Certifying the spin gap of a C₁₂H₁₂ non-Kekulé diradical with one hexagon in the Hubbard model

The molecule is C₁₂H₁₂, with the SMILES [CH2]c1cc([CH2])c(C=C)cc1C=C. Its 12 carbons, numbered in that order, have one π orbital each, and the 12 bonds are 1–2–3–4–5, 6–7–8, 9–10–11–12, 2–10, 4–6 and 6–9. The Hamiltonian is H = −t Σ hᵢⱼ + U Σ nᵢ↑nᵢ↓, where hᵢⱼ = Σσ (c†ᵢσ cⱼσ + h.c.) hops along a bond. Here t = 1 and U = 6, so energies are in units of t.

For 12 π electrons in this finite lattice model, E(S) is the lowest energy with total spin S. Which spin lies lowest, and by how much?

Bounds are rounded outwards (lower ones down, upper ones up). Gaps and ratios come from the rounded numbers.

The Hückel levels are ±2.3344, ±1.7321, ±1.4142, ±1, ±0.7420 and 0 (twice), so 12 free electrons leave an open shell, with two in the two orbitals at 0. That level is spanned by |1⟩ − |3⟩ + |5⟩ and 2|1⟩ − |3⟩ + |6⟩ − |8⟩ − |10⟩ + |12⟩. Atoms 1, 3, 5, 6, 8, 10 and 12 form one sublattice, against five in the other, so Lieb's theorem gives S = 1, but not the size of the gap. The table has the first four of the seven possible spins.

S | multiplets | free electrons | E(S) ≤ (Lanczos vector)
0 | 226,512 | −14.45 | −4.708
1 | 382,239 | −14.45 | −4.910
2 | 196,625 | −12.96 | −4.391
3 | 44,044 | −10.96 | −3.710

The trial states suggest Δ = E(0) − E(1) ≈ 0.202, but a positive lower bound on Δ needs a lower bound on E(0) above −4.910. We minimize ⟨H⟩ over moments for which ⟨A†B⟩ is a positive semidefinite matrix, and verify the dual solution in interval arithmetic. The sector enters as ⟨A†Z⟩ = 0 for Z = Σnᵢ − 12 and the total Sᶻ − S and S⁺, which annihilate a multiplet's top state. Moments are averaged over particle–hole conjugation and the symmetry (1↔5, 2↔4, 6↔10, 7↔11, 8↔12). Rung 0 draws A and B from 1, cᵢσ, nᵢ, nᵢ↑nᵢ↓, cᵢ↑cᵢ↓ and the spins Sᵢ, and each later rung adds a family, all together with adjoints, spin-rotated images and i ↔ j.

rung | added | moments | seconds | E(0) ≥ | E(1) ≥ | Δ ≥ | Δ ≤
0 | – | 169 and 297 | 0.3 | −14.446 | −14.446 | −9.536 | 9.738
1 | nᵢ↓cᵢ↑ on the 12 atoms | 218 and 400 | 0.4 | −6.208 | −5.925 | −1.298 | 1.217
2 | Sᶻᵢcⱼ↑ + S⁻ᵢcⱼ↓ on the 12 bonds | 397 and 787 | 1.7 | −5.403 | −5.323 | −0.493 | 0.615
3 | Sᶻᵢcₖ↑ + S⁻ᵢcₖ↓ on the 16 pairs i, k two bonds apart | 828 and 1695 | 6.8 | −5.175 | −5.140 | −0.265 | 0.432
4 | nᵢcⱼ↑ on the 12 bonds | 1227 and 2553 | 23 | −5.162 | −5.126 | −0.252 | 0.418
5 | c†ᵢσ cⱼσ′ and cᵢσ cⱼσ′ on the 12 bonds | 1442 and 3010 | 36 | −5.156 | −5.119 | −0.246 | 0.411
6 | three-site density matrices, ρ ⪰ 0 on the 16 connected triples | 1617 and 3431 | 48 | −5.121 | −5.092 | −0.211 | 0.384
7 | Sᵢ×Sⱼ on the 12 bonds | 1694 and 3629 | 50 | −5.102 | −5.082 | −0.192 | 0.374

No rung proves Δ > 0: the last leaves 0.394 between the bounds on E(0), which is 2.0 times the expected gap. The differences of each rung's two lower bounds, −0.283, −0.080, −0.035, −0.036, −0.037, −0.029 and −0.020 from rung 1 on, are only estimates, and rungs 1, 2, 3, 4, 5, 6 and 7 have the sign opposite to the trial states'.

Fixing Sᶻ = 0 alone could never prove this order, since the triplet has such a component too. At rung 3 the bound with no condition on the spin is −5.215, against −5.175 for S = 0.

Some uncertified moments at rung 7, beside the symmetry-averaged trial states', are:

moment | S = 0, optimum | S = 0, trial | S = 1, optimum | S = 1, trial
⟨Sᶻ₁⟩ | 0.000 | 0.000 | 0.338 | 0.339
⟨Sᶻ₂⟩ | 0.000 | 0.000 | −0.130 | −0.171
⟨Sᶻ₃⟩ | 0.000 | 0.000 | 0.237 | 0.288
⟨Sᶻ₆⟩ | 0.000 | 0.000 | 0.150 | 0.210
⟨Sᶻ₇⟩ | 0.000 | 0.000 | −0.076 | −0.107
⟨Sᶻ₈⟩ | 0.000 | 0.000 | 0.143 | 0.164
⟨Sᶻ₉⟩ | 0.000 | 0.000 | −0.088 | −0.157
⟨h₁₂⟩ | 0.768 | 0.486 | 0.766 | 0.807
⟨h₂₃⟩ | 0.771 | 0.766 | 0.761 | 0.708
⟨h₂,₁₀⟩ | 0.662 | 0.760 | 0.661 | 0.614
⟨h₆₇⟩ | 0.651 | 0.535 | 0.624 | 0.581
⟨h₆₉⟩ | 0.833 | 0.772 | 0.819 | 0.781
⟨h₇₈⟩ | 0.969 | 1.036 | 0.984 | 1.005
electrons per orbital at −1.0000 | 1.536 | 1.430 | 1.515 | 1.509
electrons per orbital at −0.7420 | 1.484 | 1.463 | 1.472 | 1.457
electrons per orbital at 0.0000 | 1.000 | 1.000 | 1.000 | 1.000
electrons per orbital at 0.7420 | 0.515 | 0.537 | 0.529 | 0.543

For other values of U the first rungs give these lower bounds on Δ.

U | E(1) ≤ | E(0) ≤ | difference | rung 1 | rung 2 | rung 3 | rung 4
1 | −11.854 | −11.748 | 0.106 | −0.342 | −0.130 | −0.080 | −0.071
2 | −9.720 | −9.553 | 0.167 | −0.686 | −0.269 | −0.166 | −0.152
4 | −6.695 | −6.481 | 0.214 | −1.168 | −0.465 | −0.273 | −0.258
8 | −3.826 | −3.654 | 0.172 | −1.252 | −0.450 | −0.219 | −0.209
16 | −1.992 | −1.899 | 0.093 | −0.857 | −0.268 | −0.096 | −0.092